The order of the levels of a Coulomb-plus-logarithmic potential for bottomonium

In the continuum in three dimensions, H = −0.2∇² + V(r), in GeV and GeV⁻¹, for two quarks of mass 5, with V(r) = −0.3/r + 0.6 ln r. A level's label starts with its number of radial nodes plus one. In what order do the lowest levels come, and how short a proof does each step have?

Bounds are rounded outwards (lower ones down, upper ones up), and each staircase's heights away from the curve that it bounds, sometimes with an extra margin. Gaps between levels come from the printed numbers.

At a fixed energy ε, w = √r times the radial function obeys w″ = Qw in the variable ln r, with Q = (ℓ + ½)² + 5r²(V − ε). By Sturm's theorem its zeros count the sector's levels below ε, and raising Q can only remove zeros. So a staircase above Q can prove that one level is below ε, and a staircase below Q that the next is above. The table lists consecutive levels from a validated integration, with the running number of states, not counting spin. It then gives the uncertified kinetic energy, the gap to the next level, between the middles of their intervals and relative to the lower one's kinetic energy, a separating ε, and the fewest steps found for the two staircases, with at most 60 each and round radii.

level | E between | states | ⟨T⟩ | gap | ε | steps
1s | −0.1251 and −0.1250 | 1 | 0.545 | 107% | 0.3 | 5 + 3
1p | 0.4589 and 0.4590 | 4 | 0.406 | 30% | 0.5 | 18 + 15
2s | 0.5799 and 0.5800 | 5 | 0.408 | 42% | 0.7 | 11 + 6
1d | 0.7505 and 0.7506 | 10 | 0.367 | 23% | 0.79 | 12 + 16
2p | 0.8338 and 0.8339 | 13 | 0.367 | 21% | 0.87 | 25 + 32
3s | 0.9122 and 0.9123 | 14 | 0.370 | 9.1% | 0.941 | 52 + 55
1f | 0.9460 and 0.9461 | 21 | 0.349 | 18% | 0.98 | 11 + 19
2d | 1.0087 and 1.0088 | 26 | 0.349 | 18% | 1.04 | 21 + 29
3p | 1.0703 and 1.0704 | 29 | 0.349 | – | – | –

Two of these pairs of staircases are written out below. On a step of height ±k², let a be k times its length in ln r. Then y = w′/w becomes k(y + k tanh a)/(k + y tanh a) for +k², and k(y − k tan a)/(k + y tan a) for −k². A finite first step starts w at y = k, and the last step adds a zero if it's entered with y < −k. A wall is an infinitely high step, which starts w at zero or ends the count. Each row gives the radius where a step ends, its height (proved in interval arithmetic), a, the new y and the zeros so far. The proof itself uses unrounded a and y.

For 1d < 0.79, Q = 6.25 − 1.5r − 3.95r² + 3r² ln r, and a staircase above Q must give at least one zero:
r | height | a | y | zeros
0.77 | 6.26 | – | 2.502 | 0
1.1 | 2.29 | 0.5397 | 1.790 | 0
1.35 | 0.17 | 0.08444 | 1.336 | 0
1.6 | −1.33 | 0.1959 | 0.9001 | 0
1.85 | −2.65 | 0.2363 | 0.4483 | 0
2.1 | −3.72 | 0.2445 | −0.03104 | 0
2.9 | −4.45 | 0.6809 | −1.761 | 0
3.3 | −2.7 | 0.2123 | −2.751 | 0
3.8 | 1.35 | 0.1639 | −4.163 | 0
4.4 | 9.23 | 0.4454 | −6.774 | 0
5.6 | 36.06 | 1.448 | 139.0 | 1
∞ | wall | – | – | 1

For 2p > 0.79, Q = 2.25 − 1.5r − 3.95r² + 3r² ln r, and a staircase below Q must give at most one zero:
r | height | a | y | zeros
0.29 | 1.17 | – | 1.082 | 0
0.42 | 0.46 | 0.2512 | 0.8967 | 0
0.53 | −0.19 | 0.1014 | 0.7048 | 0
0.64 | −0.88 | 0.1769 | 0.4735 | 0
0.74 | −1.52 | 0.1790 | 0.2342 | 0
0.84 | −2.17 | 0.1867 | −0.04285 | 0
0.96 | −2.95 | 0.2293 | −0.4464 | 0
1.1 | −3.84 | 0.2668 | −1.047 | 0
1.25 | −4.76 | 0.2789 | −1.938 | 0
1.5 | −6.16 | 0.4525 | −5.070 | 0
3.2 | −9.01 | 2.274 | −0.5120 | 1
3.6 | −7.27 | 0.3176 | −1.491 | 1
4 | −4.54 | 0.2245 | −2.354 | 1
4.5 | −0.41 | 0.07542 | −3.327 | 1
5.2 | 6.88 | 0.3792 | −4.395 | 1
∞ | 21.38 | – | k ≈ 4.624 | 1

For 1f < 0.98, Q = 12.25 − 1.5r − 4.9r² + 3r² ln r, and a staircase above Q must give at least one zero:
r | height | a | y | zeros
1.25 | 12.26 | – | 3.501 | 0
1.7 | 3.77 | 0.5970 | 2.311 | 0
2.05 | 0.14 | 0.07005 | 1.632 | 0
2.4 | −2.36 | 0.2422 | 0.9923 | 0
2.75 | −4.44 | 0.2868 | 0.3255 | 0
3.9 | −5.98 | 0.8544 | −2.154 | 0
4.4 | −3.16 | 0.2144 | −3.451 | 0
4.9 | 1.73 | 0.1416 | −5.177 | 0
5.7 | 14.15 | 0.5689 | −11.10 | 0
7.6 | 69.27 | 2.394 | 9.351 | 1
∞ | wall | – | – | 1

For 2d > 0.98, Q = 6.25 − 1.5r − 4.9r² + 3r² ln r, and a staircase below Q must give at most one zero:
r | height | a | y | zeros
0.63 | 2.8 | – | 1.673 | 0
0.81 | 1.4 | 0.2974 | 1.431 | 0
0.95 | 0.2 | 0.07130 | 1.191 | 0
1.1 | −1 | 0.1466 | 0.8875 | 0
1.25 | −2.3 | 0.1939 | 0.5289 | 0
1.4 | −3.5 | 0.2120 | 0.1190 | 0
1.55 | −4.7 | 0.2207 | −0.3628 | 0
1.7 | −5.9 | 0.2244 | −0.9495 | 0
1.85 | −7 | 0.2237 | −1.689 | 0
2.05 | −8.4 | 0.2975 | −3.139 | 0
2.35 | −10.2 | 0.4362 | −8.541 | 0
4 | −13.1 | 1.925 | 0.1685 | 1
4.4 | −11.7 | 0.3260 | −0.9717 | 1
4.7 | −9.2 | 0.2001 | −1.697 | 1
5.1 | −6.5 | 0.2082 | −2.602 | 1
5.5 | −1.8 | 0.1013 | −3.410 | 1
6 | 4.4 | 0.1825 | −4.291 | 1
6.8 | 14.3 | 0.4733 | −5.250 | 1
∞ | 35.3 | – | k ≈ 5.941 | 1